Which of these steps are valid? Checking proposed lower bounds for the ²D energy of Cl¹²⁺

In Cl¹²⁺, N = 5 electrons move around a fixed nucleus of charge Z = 17. In atomic units their nonrelativistic Hamiltonian is H = Σ h_i + Σ 1/r_ij, with h = −½∇² − Z/r and the second sum over the 10 pairs. We bound E, the lowest energy with total spin S = 1/2, orbital angular momentum L = 2 and even parity, in the continuum and not just in a basis set. H conserves those and the z components of S and L, so we fix them all. States and levels of H always mean those of this sector. Working is shown rounded, but the final bounds have been verified in interval arithmetic from the exact integrals. Bounds on E are rounded outwards, and other bounds may be too. Some working uses unrounded values, so its last digits may not match, and a number printed as zero may only be small.

Shells and pairs
The levels of h are −Z²/2n², which is −144.5 for the K shell (1s) and −36.125 for the L shell (2s and 2p). Call everything orthogonal to them external, or X. There h ≥ −Z²/18 = −16.06. The lowest occupation of the shells is K²L³, with a one-electron energy of −(11/8)Z² = −397.375. Its only ²D term comes from the configuration 1s² 2s 2p². Call it Φ. Here are the hydrogenic pair states, with the mean number of pairs that Φ has in each.
pair | number | ⟨r₁₂⟩ | ⟨1/r₁₂⟩
1s² ¹S | 1 | 0.1287 | 10.62
1s2s ¹S | 1/2 | 0.3630 | 3.941
1s2s ³S | 3/2 | 0.3683 | 3.195
1s2p ¹P° | 1 | 0.3005 | 4.418
1s2p ³P° | 3 | 0.3166 | 3.837
2s² ¹S | 0 | 0.4979 | 2.557
2s2p ¹P° | 1/2 | 0.3957 | 3.254
2s2p ³P° | 3/2 | 0.5239 | 2.258
2p² ¹S | 0 | 0.4019 | 3.686
2p² ³P | 0 | 0.4246 | 2.789
2p² ¹D | 1 | 0.4155 | 3.148
The pairs 2s² ¹S and 2p² ¹S have the same symmetry. The element between them is 0.1110 for r₁₂.

The upper bound
Summed over the pairs, the repulsion is 10.62 + (1/2)·3.941 + (3/2)·3.195 + 4.418 + 3·3.837 + (1/2)·3.254 + (3/2)·2.258 + 3.148 = 41.48, so the hydrogenic state has the energy −355.90. With Z − q in place of Z in its orbitals, it has −(11/8)(Z² − q²) + 2.440(Z − q). That is least at q = 0.887, and gives E ≤ −356.97. Hydrogenic orbitals with the separate charges 16.7 for 1s, 15.6 for 2s and 14.7 for 2p, made orthogonal in order of n, give E ≤ −357.78.

A valid lower bound to start from
Bazley's inequality says that 1/r₁₂ ≥ Π(Π r₁₂ Π)⁻¹Π for any projector Π on pair states. For each pair we may choose Π according to where the other electrons are, since that commutes with everything that acts on the pair. Take Π to project on the KK, KL or LL pair states, whichever makes the number of K electrons 2. The resulting Hamiltonian conserves the occupation of the shells. With two K electrons, each pair within the K and L shells keeps a repulsion of 1/⟨r₁₂⟩. The exception is 2s² ¹S with 2p² ¹S, whose 2 × 2 matrix has to be inverted. That gives them 2.140 and 2.652, with −0.5913 between them. All other pairs keep nothing.

Φ keeps a repulsion of 7.771 + (1/2)·2.755 + (3/2)·2.715 + 3.328 + 3·3.159 + (1/2)·2.527 + (3/2)·1.909 + 2.407 = 32.56, which gives an energy of −364.82. Each other occupation that occurs in the sector has a floor under its energy.
occupation | one-electron energy ≥ | lowest term | repulsion kept | floor
K²L²X | −377.31 | 1s² 2s² with 1s² 2p² ¹S | 20.67 | −356.63
K²LX² | −357.24 | 1s² 2s ²S | 13.22 | −344.01
Of the remaining occupations that symmetry doesn't rule out, K²X³ has the lowest floor, −329.40.
So −364.82 ≤ E ≤ −357.78. Here, as exercises, are some proposals for other steps that a proof might take. We set them knowing the answers, and any of them may be wrong on purpose. An operator inequality has to hold in every state, so one test function can refute it, but only an argument can confirm it.

Proposal 1
Let the pair state ψ = 2s2p ³P° keep more, at the price of an attraction in every other pair state: 1/r₁₂ ≥ 2.05|ψ⟩⟨ψ| − κ(1 − |ψ⟩⟨ψ|), with κ = 4.
Check: This gives up 2.258 − 2.05 = 0.208 in ψ. Test it on f = [1 + c(r₁₂ − ⟨r₁₂⟩)]ψ, which keeps the electrons further apart and has ⟨ψ|f⟩ = 1. With u = ⟨r₁₂⟩⟨1/r₁₂⟩ − 1 = 0.183, its repulsion is ⟨1/r₁₂⟩ − 2cu + c²u⟨r₁₂⟩, and its weight outside ψ is c² times the variance of r₁₂, which is 0.0370. At the worst c, 0.751, we find that ψ must give up at least 0.183²/(0.183·0.524 + 4·0.0370) = 0.137. The step passes that test, but a test is no proof. For a sufficient condition, the Schur complement shows that it is enough to give up 1/(1/Δ + κ/σ²), where Δ = ⟨1/r₁₂⟩ − 1/⟨r₁₂⟩ = 0.349 and σ² = 1.44 is the variance of 1/r₁₂. That comes to 0.177, so the step is valid.

Proposal 2
Sharpen Bazley's inequality for the KL and LL pairs of Φ, by letting a pair that leaves its shells attract with strength κ = 2.7. Those pairs now lose Δ = 6.07 of their repulsion, and the parts of ψ/r₁₂ that leave their shells have a total squared norm of σ² = 52.0. The Schur complement cuts the loss to 1/(1/Δ + κ/σ²) = 4.61. Since −356.63 − κ is still high enough, E ≥ −363.37.
Check: The inequality for each pair is right. But a state pays κ once for every pair whose removal leaves the same shells as removing one of those pairs from K²L³. The lowest floor after paying is that of K²L²X, which has four such pairs, and falls to −356.63 − 4·2.7 = −367.43. So the step is unproved, and that floor is all that it gives.

Proposal 3
Suppose that an outer electron feels the screening potential 2.8/(r + 0.044). Make its levels exactly solvable, with 2.8/(r + 0.044) ≥ 1.7/r − 0.015/r².
Check: Multiplied by r²(r + 0.044), this says that 1.10r² − 0.0598r + 0.000660 ≥ 0. That needs 0.0598 to be at most 2√(1.10·0.000660) = 0.0539. So the step is false. At r = 0.0272 the two sides are 39.3 and 42.2.

Proposal 4
Carry our bound over to the same term of Ti¹⁷⁺ by scaling, which gives −364.82·(22/17)² = −610.98.
Check: With lengths in units of 1/Z, H/Z² is a fixed one-electron operator plus 1/Z times the repulsion. So E/Z² can only fall as Z rises, and a lower bound on it carries over to smaller charges only. A trial state for Ti¹⁷⁺, with the charges 21.6 for 1s, 20.6 for 2s and 19.7 for 2p, made orthogonal in order of n, has the energy −613.71. So the step is false.

Proposal 5
Bound the repulsion from above by the kinetic energy, so as to control a term of the wrong sign. For triplet pairs such as 1s2p ³P°, use 1/r₁₂ ≤ 0.019(−½∇₁² − ½∇₂²) + 2.6.
Check: In that state the two sides are 3.84 and 6.03. The pair's kinetic energy is that of its centre of mass, which can be as small as we like, plus −∇² in the relative position. A triplet's relative motion has odd angular momentum, at least l = 1. So we need the lowest such level of the hydrogenic operator −0.019∇² − 1/r, which is −1/(16·0.019) = −3.29, to be at least −2.6. The step is false.

Proposal 6
Use Onsager's inequality, Σ 1/r_ij ≥ Σ (w∗σ)(r_i) − ½∫σ(w∗σ) − Nw(0)/2 for any charge σ, with w(r) = (1 − exp(−r/0.072))/r.
Check: This w is at most 1/r. The argument also needs the w-energy of the electrons minus σ to be nonnegative, so the Fourier transform of w must be nonnegative. Its transform is 4π/k² − 4π/(k² + 1/0.072²). So the step is valid. Its last term costs 5·13.9/2 = 34.7, where the whole repulsion of Φ is 41.5.